Which solvable potential comes closest to a sum of two powers?

In the continuum in three dimensions, H = −∇² + V(r) (ħ = 1, mass ½), with V(r) = √r − 15/√r. With n radial nodes, bound the levels (n = 0, ℓ = 3), (n = 2, ℓ = 1), (n = 0, ℓ = 4) and (n = 0, ℓ = 6) by pointwise comparison with solvable potentials. Errors, in brackets, are relative to the kinetic energy.

Bounds are rounded outwards (lower ones down, upper ones up). Errors and the gap come from the printed numbers.

Let U be V plus the centrifugal term. If U − W ≥ c everywhere, min–max puts each level above c plus W's level, and U − W ≤ c puts it below. Each c is proved in interval arithmetic, for rounded parameters. Only some of the forms tried are listed. On each side the last is the best, leaving aside any that barely improves on a simpler one. Errors are measured from the middle of the node count's interval.

For n = 0, ℓ = 3, U = √r − 15/√r + 12/r², and a validated node count gives −5.1601 < E < −5.1600, with a kinetic energy near 2.79.
- The Coulomb form, W = s(s − 1)/r² − b/r, has the level −b²/(2n + 2s)². With s = 4 and b = 13.4: W = 12/r² − 13.4/r and U − W ≥ −2.551, tightest at r ≈ 2.4. Adding −(13.4/8)² ≈ −2.806 gives E ≥ −5.36 (7.2%).
- The Pöschl–Teller form, W = α²s(s − 1)/sinh²(αr) − α²b(b + 1) sech²(αr), has the level −α²(b − s − 2n)² if b > s + 2n. With α = 0.34, s = 3.15 and b = 6.88: W = 0.782901/sinh²(0.34r) − 6.26718464 sech²(0.34r) and U − W ≥ −3.5828, tightest at r ≈ 1.7 and 3.2. Adding −(0.34·3.73)² ≈ −1.6083 gives E ≥ −5.192 (1.1%).
- From below, the search found no gain from moving s away from 4 in the Coulomb form.
- The oscillator form, W = s(s − 1)/r² + b²r², has the level b(4n + 2s + 1). With s = 4 and b = 0.586: W = 12/r² + 0.343396r² and U − W ≤ −9.982, tightest at r ≈ 2.8. Adding 0.586·9 ≈ 5.274 gives E ≤ −4.70 (16%).
- The trigonometric Rosen–Morse form, W = s(s − 1)α²/sin²(αr) − bα cot(αr), has the level −b²/(2n + 2s)² + α²(n + s)² inside a wall at π/α. With α = 0.24, s = 4.61 and b = 15.4: W = 0.95858496/sin²(0.24r) − 3.696 cot(0.24r) and U − W ≤ −3.5831, tightest at r ≈ 3.4. Adding 1.1064² − (15.4/9.22)² ≈ −1.5657 gives E ≤ −5.148 (0.43%).
- From above, the search found no gain from moving s away from 4 in the oscillator form.
The gap is 1.6%. This is how far the two best curves lie from U:
r | 1.3 | 1.8 | 2.6 | 3.4 | 4.4
probability inside r | 2% | 13% | 51% | 84% | 98%
Pöschl–Teller, below | 0.0976 | 0.0021 | 0.0126 | 0.0036 | 0.1158
trigonometric Rosen–Morse, above | 0.0460 | 0.0036 | 0.0062 | 0.00004 | 0.0250

For n = 2, ℓ = 1, U = √r − 15/√r + 2/r², and a validated node count gives −4.369 < E < −4.368, with a kinetic energy near 2.69.
- Coulomb, with s = 2 and b = 13.4: W = 2/r² − 13.4/r and U − W ≥ −2.551, tightest at r ≈ 2.4. Adding −(13.4/8)² ≈ −2.806 gives E ≥ −5.36 (37%).
- Pöschl–Teller, with α = 0.43, s = 1.35 and b = 7.21: W = 0.08736525/sinh²(0.43r) − 10.94498909 sech²(0.43r) and U − W ≥ −4.075, tightest at r ≈ 0.59 and 3.9. Adding −(0.43·1.86)² ≈ −0.640 gives E ≥ −4.72 (13%).
- Oscillator, with s = 2 and b = 0.36: W = 2/r² + 0.1296r² and U − W ≤ −7.555, tightest at r ≈ 4.2. Adding 0.36·13 ≈ 4.680 gives E ≤ −2.87 (56%).
- Trigonometric Rosen–Morse, with α = 0.29, s = 2.55 and b = 12: W = 0.33240525/sin²(0.29r) − 3.48 cot(0.29r) and U − W ≤ −4.252, tightest at r ≈ 4.2. Adding 1.3195² − (12/9.1)² ≈ 0.0022 gives E ≤ −4.24 (4.8%).

For n = 0, ℓ = 4, U = √r − 15/√r + 20/r², and a validated node count gives −4.00785 < E < −4.00784, with a kinetic energy near 2.55.
- Coulomb, with s = 5 and b = 16: W = 20/r² − 16/r and U − W ≥ −1.598, tightest at r ≈ 3.1. Adding −(16/10)² ≈ −2.560 gives E ≥ −4.16 (6.0%).
- Pöschl–Teller, with α = 0.26, s = 4 and b = 8.74: W = 0.8112/sinh²(0.26r) − 5.75462576 sech²(0.26r) and U − W ≥ −2.5071, tightest at r ≈ 2.3 and 4.1. Adding −(0.26·4.74)² ≈ −1.5188 gives E ≥ −4.026 (0.71%).
- Oscillator, with s = 5 and b = 0.453: W = 20/r² + 0.205209r² and U − W ≤ −8.66, tightest at r ≈ 3.5. Adding 0.453·11 ≈ 4.983 gives E ≤ −3.67 (13%).
- Trigonometric Rosen–Morse, with α = 0.2, s = 5.69 and b = 17.6: W = 1.067444/sin²(0.2r) − 3.52 cot(0.2r) and U − W ≤ −2.90422, tightest at r ≈ 2.2. Adding 1.138² − (17.6/11.38)² ≈ −1.09684 gives E ≤ −4.0010 (0.27%).

For n = 0, ℓ = 6, U = √r − 15/√r + 42/r², and a validated node count gives −2.43048 < E < −2.43047, with a kinetic energy near 2.28.
- Coulomb, with s = 7 and b = 21.1: W = 42/r² − 21.1/r and U − W ≥ −0.263, tightest at r ≈ 4.6. Adding −(21.1/14)² ≈ −2.271 gives E ≥ −2.54 (4.8%).
- Pöschl–Teller, with α = 0.17, s = 5.65 and b = 12.9: W = 0.75927525/sinh²(0.17r) − 5.182059 sech²(0.17r) and U − W ≥ −0.91983, tightest at r ≈ 3.5 and 5.8. Adding −(0.17·7.25)² ≈ −1.51906 gives E ≥ −2.4389 (0.37%).
- Oscillator, with s = 7 and b = 0.297: W = 42/r² + 0.088209r² and U − W ≤ −6.677, tightest at r ≈ 5.0. Adding 0.297·15 ≈ 4.455 gives E ≤ −2.22 (9.2%).
- Trigonometric Rosen–Morse, with α = 0.13, s = 8.2 and b = 25: W = 0.997776/sin²(0.13r) − 3.25 cot(0.13r) and U − W ≤ −1.23931, tightest at r ≈ 6.4. Adding 1.066² − (25/16.4)² ≈ −1.18741 gives E ≤ −2.4267 (0.17%).

By these comparisons, the step from (n = 0, ℓ = 3) up to (n = 2, ℓ = 1) is between 0.42 and 0.96, which proves their order.